A sum of squares for a compass model in a field on an open chain of four sites

Each site has a spin ½ with Pauli matrices X, Y, Z, and a string is a product of these. Enclose the lowest eigenvalue E₀ of
  (a) H = −Z₁Z₂ − X₂X₃ − Z₃Z₄ − Y₁ − 2Y₂ − 2Y₃ − Y₄
  (b) H = X₁X₂ + Z₂Z₃ + X₃X₄ − X₁ − X₂ − X₃ − X₄ − Z₁ − 2Z₂ − 2Z₃ − Z₄
  (c) H = −2X₁X₂ − 2Z₂Z₃ − 2X₃X₄ − X₁ − X₂ − X₃ − X₄ − Z₁ − Z₂ − Z₃ − Z₄

Bounds are rounded outwards (lower ones down, upper ones up). Unless stated otherwise, percentages come from the rounded numbers as printed.

(a) Giving each term its own lowest eigenvalue, E₀ ≥ −9. The aim is to write the energy as a constant plus squares A†A, whose means cannot be negative. H is unchanged by the site permutation (1 4)(2 3). Average the ground state over the group that this generates, and write ≃ between operators that then have equal means. Then H ≃ −2Z₁Z₂ − X₂X₃ − 2Y₁ − 4Y₂. In A†A, two strings with real coefficients leave a cross term only if they commute, and a relative factor i reverses that. Take
  A₁ = 8 − 9Y₄ + 2iZ₃X₄
    A₁†A₁ = 149 − 144Y₄ − 36Z₃Z₄ ≃ 149 − 144Y₁ − 36Z₁Z₂
  A₂ = 9 − 2X₂X₃ − 3Z₃Z₄ − 8Y₃
    A₂² = 158 − 36X₂X₃ − 54Z₃Z₄ − 144Y₃ ≃ 158 − 36X₂X₃ − 54Z₁Z₂ − 144Y₂
Let W = A₁†A₁ + 2A₂², and compare it with the energy term by term:
operator | coefficient in W | in 72H
Z₁Z₂ | −36 + 2·(−54) = −144 | −144
X₂X₃ | 2·(−36) = −72 | −72
Y₁ | −144 | −144
Y₂ | 2·(−144) = −288 | −288
1 | 149 + 2·158 = 465 | 0
So 72H ≃ W − 465. As ⟨W⟩ ≥ 0, E₀ ≥ −155/24 ≥ −6.4584.

For an upper bound, start from the state with Y₁ = Y₂ = Y₃ = Y₄ = 1. With c = cos θ and s = sin θ, U = exp(iθG/2) has U†PU = cP + i·sPG if P anticommutes with G. Apply U in turn for
  G = X₃Z₄, c₁ = 24/25, s₁ = −7/25
  G = X₁Z₂, c₂ = 24/25, s₂ = −7/25
  G = Z₂X₃, c₃ = 40/41, s₃ = 9/41
Only products of the fixed strings have nonzero means in the starting state, so ⟨Z₁Z₂⟩ = −s₂ = 7/25, ⟨X₂X₃⟩ = c₂s₃ = 216/1025, ⟨Z₃Z₄⟩ = −s₁c₃ = 56/205, ⟨Y₁⟩ = c₂ = 24/25, ⟨Y₂⟩ = c₂c₃ = 192/205, ⟨Y₃⟩ = c₁c₃ = 192/205, ⟨Y₄⟩ = c₁ = 24/25. This gives ⟨H⟩ = −7/25 − 216/1025 − 56/205 − 24/25 − 2·(192/205) − 2·(192/205) − 24/25 = −6591/1025 ≤ −6.4302.

Hence −6.4584 ≤ E₀ ≤ −6.4302, a gap of 0.44% of the trial energy's depth below the spectrum's mean (at 0). Numerically (uncertified) E₀ ≈ −6.4377, so the lower bound has 73% of the slack. Of the unrounded lower bound's slack in the ground state, in shares rounded to add up, the squares in turn hold 73%, 27%.

(b) Term by term, E₀ ≥ −13. Average as before. Then H ≃ 2X₁X₂ + Z₂Z₃ − 2X₁ − 2X₂ − 2Z₁ − 4Z₂. Take
  A₁ = 3 + 2X₁X₂ − 2X₁ − 2Z₁ + iX₁Y₂
    A₁†A₁ = 22 + 12X₁X₂ − 12X₁ − 12Z₁ − 8X₂ − 4Z₂ + 4Y₁Y₂
  A₂ = 3 + Z₂Z₃ − 4Z₂ − Z₃ + iY₂ − iY₁X₂
    A₂†A₂ = 29 + 14Z₂Z₃ − 26Z₂ − 14Z₃ + 2X₂Z₃ + 2Y₁Y₂Z₃ − 8X₂ − 8Y₁Y₂ ≃ 29 + 14Z₂Z₃ − 40Z₂ + 2Z₂X₃ + 2Y₁Y₂Z₃ − 8X₂ − 8Y₁Y₂
Let W = 2A₁†A₁ + A₂†A₂:
operator | in W | in 12H
X₁X₂ | 2·12 = 24 | 24
Z₂Z₃ | 14 | 12
X₁ | 2·(−12) = −24 | −24
X₂ | 2·(−8) − 8 = −24 | −24
Z₁ | 2·(−12) = −24 | −24
Z₂ | 2·(−4) − 40 = −48 | −48
Y₁Y₂ | 2·4 − 8 = 0 | 0
Z₂X₃ | 2 | 0
Y₁Y₂Z₃ | 2 | 0
1 | 2·22 + 29 = 73 | 0
So 12H ≃ W − 73 − 2Z₂Z₃ − 2Z₂X₃ − 2Y₁Y₂Z₃. As ⟨W⟩ ≥ 0 and no string's mean exceeds 1 in size, E₀ ≥ (−73 − 2 − 2 − 2)/12 = −79/12 ≥ −6.5834.

For an upper bound, take these blocks side by side (unnormalized, with Z = 1 on ↑):
  7|↑↑⟩ + 2|↑↓⟩ + 2|↓↑⟩ − |↓↓⟩ on sites 1 and 2, with ⟨X₁⟩ = ⟨X₂⟩ = 12/29, ⟨Z₁⟩ = ⟨Z₂⟩ = 24/29, ⟨X₁X₂⟩ = −3/29
  6|↑↑⟩ + 2|↑↓⟩ + |↓↑⟩ − |↓↓⟩ on sites 3 and 4, with ⟨X₃⟩ = 4/21, ⟨Z₃⟩ = 19/21, ⟨X₄⟩ = 11/21, ⟨Z₄⟩ = 16/21, ⟨X₃X₄⟩ = −4/21
A term's mean is the product of its parts' means in the blocks. This gives ⟨H⟩ = −3/29 + (24/29)·(19/21) − 4/21 − 12/29 − 12/29 − 4/21 − 11/21 − 24/29 − 2·(24/29) − 2·(19/21) − 16/21 = −3740/609 ≤ −6.1412.

Hence −6.5834 ≤ E₀ ≤ −6.1412, a gap of 7.2% of the trial energy's depth below the spectrum's mean (at 0). Numerically E₀ ≈ −6.1980, so the lower bound has 87% of the slack. The squares hold 20%, 10%, and the leftover terms 70%.

(c) Term by term, E₀ ≥ −14. Average as before. Then H ≃ −4X₁X₂ − 2Z₂Z₃ − 2X₁ − 2X₂ − 2Z₁ − 2Z₂. Take
  A₁ = 10 − 5X₁X₂ − 3Z₂Z₃ − 3X₂ − 4Z₂ − 2iY₁
    A₁†A₁ = 163 − 100X₁X₂ − 60Z₂Z₃ − 60X₂ − 80Z₂ + 30X₁ − 20Z₁X₂ + 24Z₃ ≃ 163 − 100X₁X₂ − 60Z₂Z₃ − 60X₂ − 56Z₂ + 30X₁ − 20Z₁X₂
  A₂ = 8X₁X₂ − 7X₂ − 2Z₁ + 5iY₁X₂
    A₂†A₂ = 142 − 112X₁ − 80Z₁ + 28Z₁X₂ − 20X₁X₂
Let W = 4A₁†A₁ + 3A₂†A₂:
operator | in W | in 120H
X₁X₂ | 4·(−100) + 3·(−20) = −460 | −480
Z₂Z₃ | 4·(−60) = −240 | −240
X₁ | 4·30 + 3·(−112) = −216 | −240
X₂ | 4·(−60) = −240 | −240
Z₁ | 3·(−80) = −240 | −240
Z₂ | 4·(−56) = −224 | −240
Z₁X₂ | 4·(−20) + 3·28 = 4 | 0
1 | 4·163 + 3·142 = 1078 | 0
So 120H ≃ W − 1078 − 20X₁X₂ − 24X₁ − 16Z₂ − 4Z₁X₂. Thus E₀ ≥ (−1078 − 20 − 24 − 16 − 4)/120 = −571/60 ≥ −9.5167.

For an upper bound, take these blocks side by side:
  3|↑⟩ + 2|↓⟩ on site 1, with ⟨X₁⟩ = 12/13, ⟨Z₁⟩ = 5/13
  2|↑↑⟩ + |↑↓⟩ + |↓↑⟩ + |↓↓⟩ on sites 2 and 3, with ⟨X₂⟩ = ⟨X₃⟩ = 6/7, ⟨Z₂⟩ = ⟨Z₃⟩ = ⟨Z₂Z₃⟩ = 3/7
  3|↑⟩ + 2|↓⟩ on site 4, with ⟨X₄⟩ = 12/13, ⟨Z₄⟩ = 5/13
This gives ⟨H⟩ = −2·(12/13)·(6/7) − 2·(3/7) − 2·(6/7)·(12/13) − 12/13 − 6/7 − 6/7 − 12/13 − 5/13 − 3/7 − 3/7 − 5/13 = −838/91 ≤ −9.2087.

Hence −9.5167 ≤ E₀ ≤ −9.2087, a gap of 3.3% of the trial energy's depth below the spectrum's mean (at 0). Numerically E₀ ≈ −9.2967, so the lower bound has 71% of the slack. The squares hold 32%, 3%, and the leftover terms 65%.